Handy–Bessis bounds for the potential −1/r + r + r⁴ (three dimensions, ℓ = 1)

A particle in three dimensions has H = ½p² + V(r), with V = −1/r + r + r⁴ and ħ = m = 1. Its angular momentum is ℓ = 1. Bound the lowest level of this sector, E₀.

Bounds, including derived ones, are rounded outwards (lower ones down, upper ones up). Widths come from the printed numbers.

The reduced radial function u obeys −0.5u″ + Uu = Eu, with U = r⁻² − r⁻¹ + r + r⁴, and vanishes at the origin like r². The lowest state has no node, so μₜ = ∫rᵗ Gu dr, with G = r², are the moments of a positive measure. For a test function Gh, (H − E)Gh = GR with
  R = −0.5h″ − 2r⁻¹h′ + (r⁴ + r − r⁻¹ − E)h.
At E = E₀, ∫GRu dr = 0. Taking h = rᵗ gives
  μₜ₊₄ + μₜ₊₁ − Eμₜ − μₜ₋₁ − 0.5t(t + 3)μₜ₋₂ = 0
With μ₀ = 1, in terms of E, μ₁, μ₋₁, μ₂ and μ₃,
  μ₄ = E − μ₁ + μ₋₁
  μ₅ = 1 + Eμ₁ + 2μ₋₁ − μ₂
  μ₆ = 5 + μ₁ + Eμ₂ − μ₃
  μ₇ = −E + 10μ₁ − μ₋₁ + μ₂ + Eμ₃

Their Hankel matrix must be positive, also when weighted by r⁻¹. For instance,
  μ₂μ₄ − μ₃² = Eμ₂ − μ₁μ₂ + μ₂μ₋₁ − μ₃² ≥ 0
  μ₃μ₅ − μ₄² = −E² + 2Eμ₁ + μ₃ − 2Eμ₋₁ − μ₁² + Eμ₁μ₃ + 2μ₁μ₋₁ − μ₂μ₃ + 2μ₃μ₋₁ − μ₋₁² ≥ 0
Where that fails, some h has R > 0, which the integral above forbids at E₀. At E = 3,
  h = r² − 3.7r + 3.6
  h′ = 2r − 3.7
  h″ = 2
  R = r⁶ − 3.7r⁵ + 3.6r⁴ + r³ − 6.7r² + 13.7r − 12.1 + 3.8r⁻¹
R is positive for r > 0, with minimum 0.33 at r ≈ 0.732. As h > 0 too, the local energy E + R/h exceeds E, and E₀ > 3 (Barta).
At E = 5,
  h = r⁴ − 4.6r³ + 5.5r² + 2r − 4.97
  h′ = 4r³ − 13.8r² + 11r + 2
  h″ = 12r² − 27.6r + 11
  R = r⁸ − 4.6r⁷ + 5.5r⁶ + 3r⁵ − 14.57r⁴ + 27.5r³ − 34.9r² + 20.93r − 4.65 + 0.97r⁻¹
R is positive for r > 0, with minimum 0.026 at r ≈ 1.17. Here h changes sign at r ≈ 1.57. Kept only where h < 0, so that hR < 0, the test function is a trial state of energy below E, so E₀ < 5.
The table has the best bounds found as more moments are used, each with an exactly checked h. Diagonalization guides the search for E. The interval's width is relative to the first excitation energy in this sector, E₁ − E₀ ≈ 5.77.

moments up to | matrix size | E₀ | width | seconds
r⁴ | 3 | none | — | 0.01
r⁶ | 4 | ≥ 3.5 | — | 0.02
r⁸ | 5 | [3.7, 4.9] | 0.21 | 0.02
r¹⁰ | 6 | [4.16, 4.36] | 0.035 | 0.03
r¹² | 7 | [4.228, 4.262] | 0.0059 | 0.03
r¹⁴ | 8 | [4.2422, 4.2484] | 0.0011 | 0.04
r¹⁶ | 9 | [4.24488, 4.2460] | 1.9×10⁻⁴ | 0.05
r²⁰ | 11 | [4.245349, 4.245381] | 5.5×10⁻⁶ | 0.08
r²⁴ | 13 | [4.24536074, 4.2453618] | 1.8×10⁻⁷ | 0.1

With moments up to r¹⁰: without the matrix weighted by r⁻¹, only E₀ ≥ 2.6 is found. Any positive factor may multiply both the measure and the test function, which changes the recursion. With moments up to r¹⁰, and factors scaled to the diagonalized state's size:

factor | E₀ | width
exp(−r) | [4.206, 4.35] | 0.025
exp(−3r) | [4.17, 4.33] | 0.028
exp(−7r) | [4.07, 4.53] | 0.080
exp(−0.6r²) | [4.224, 4.257] | 0.0057
exp(−1.4r²) | [4.2432, 4.254] | 0.0019
exp(−3r²) | [−9.4, 4.58] | 2.4

With the factor exp(−1.4r²),
  R = −0.5h″ + (2.8r − 2r⁻¹)h′ + (r⁴ − 3.92r² + r + 7 − r⁻¹ − E)h
  μₜ₊₄ − 3.92μₜ₊₂ + μₜ₊₁ + [1.4(2t + 5) − E]μₜ − μₜ₋₁ − 0.5t(t + 3)μₜ₋₂ = 0
At E = 4.16,
  h = r⁴ − 8r³ + 20r² − 15r + 24
  h′ = 4r³ − 24r² + 40r − 15
  h″ = 12r² − 48r + 40
  R = r⁸ − 8r⁷ + 16.08r⁶ + 17.36r⁵ − 48.36r⁴ − 12.12r³ + 53.72r² − 8.6r − 16.84 + 6r⁻¹
R is positive for r > 0, with minimum 0.18 at r ≈ 1.06. Also h > 0, so E₀ > 4.16.
At E = 4.257,
  h = r⁴ − r³ − 2.68r² + 3r − 8.36
  h′ = 4r³ − 3r² − 5.36r + 3
  h″ = 12r² − 6r − 5.36
  R = r⁸ − r⁷ − 6.6r⁶ + 7.92r⁵ + 15.0886r⁴ − 26.583r³ + 0.41196r² + 19.949r − 12.53148 + 2.36r⁻¹
R is positive for r > 0, with minimum 0.015 at r ≈ 0.988. Here h changes sign at r ≈ 2.29, so E₀ < 4.257.

moments up to | E₀ with this factor | width | seconds
r⁴ | none | — | 0.01
r⁶ | [3.88, 4.8] | 0.16 | 0.02
r⁸ | [4.18, 4.254] | 0.013 | 0.03
r¹⁰ | [4.2432, 4.254] | 0.0019 | 0.03
r¹² | [4.24494, 4.2460] | 1.8×10⁻⁴ | 0.04
r¹⁴ | [4.24525, 4.245387] | 2.4×10⁻⁵ | 0.05
r¹⁶ | [4.2453595, 4.245375] | 2.7×10⁻⁶ | 0.06
r²⁰ | [4.24536090, 4.24536109] | 3.3×10⁻⁸ | 0.09

Perturbation theory about the Coulomb potential −6/r, whose lowest state is r² exp(−3r), multiplies that state by 1 + h₁ + h₂ + …, with
  h₁ = (2025r − 345r² − 140r³ − 90r⁴ − 54r⁵)/810
  h₂ = (255068625r² − 70645750r³ − 11536875r⁴ − 4099410r⁵ − 551250r⁶ + 6875280r⁷ + 2355885r⁸ + 782460r⁹ + 183708r¹⁰)/82668600
Its partial sums, of the terms as rounded, compare with the best bounds on E₀ as follows.

order | energy term | sum | (sum − nearer bound)/(E₁ − E₀)
0 and 1 | 277/54 ≈ 5.130 | 5.130 | 0.15
2 | ≈ −2.927 | 2.203 | −0.35
3 | ≈ 37.347 | 39.550 | 6.1
4 | ≈ −1513.524 | −1473.974 | −260

Let E* be the lowest level for ℓ = 2. With test functions r³ exp(−1.4r²) h,
  R = −0.5h″ + (2.8r − 3r⁻¹)h′ + (r⁴ − 3.92r² + r + 9.8 − r⁻¹ − E)h
  μₜ₊₄ − 3.92μₜ₊₂ + μₜ₊₁ + [1.4(2t + 7) − E]μₜ − μₜ₋₁ − 0.5t(t + 5)μₜ₋₂ = 0
  μ₄ = −9.8 + E − μ₁ + μ₋₁ + 3.92μ₂
  μ₅ = 1 − 12.6μ₁ + Eμ₁ + 3μ₋₁ − μ₂ + 3.92μ₃
  μ₆ = (−19635 + 2450E − 1825μ₁ + 2450μ₋₁ − 21μ₂ + 625Eμ₂ − 625μ₃)/625
At E = 6.86,
  h = r⁴ − 7r³ + 14r² − 9.3r + 13
  h′ = 4r³ − 21r² + 28r − 9.3
  h″ = 12r² − 42r + 28
  R = r⁸ − 7r⁷ + 10.08r⁶ + 19.14r⁵ − 34.74r⁴ − 29.924r³ + 48.3r² + 29.618r − 50.48 + 14.9r⁻¹
R is positive for r > 0, with minimum 0.093 at r ≈ 1.28. Also h > 0, so E* > 6.86.
At E = 6.99,
  h = r⁴ − 4.5r² + 3.6r − 11.5
  h′ = 4r³ − 9r + 3.6
  h″ = 12r² − 9
  R = r⁸ − 8.42r⁶ + 4.6r⁵ + 20.15r⁴ − 19.612r³ − 7.165r² + 13.196r − 4.415 + 0.7r⁻¹
R is positive for r > 0, with minimum 0.022 at r ≈ 0.945. Here h changes sign at r ≈ 2.27, so E* < 6.99.
Moments up to r²⁰ put E* in [6.96027868, 6.96027896], and E* − E₀ in [2.71491759, 2.71491806].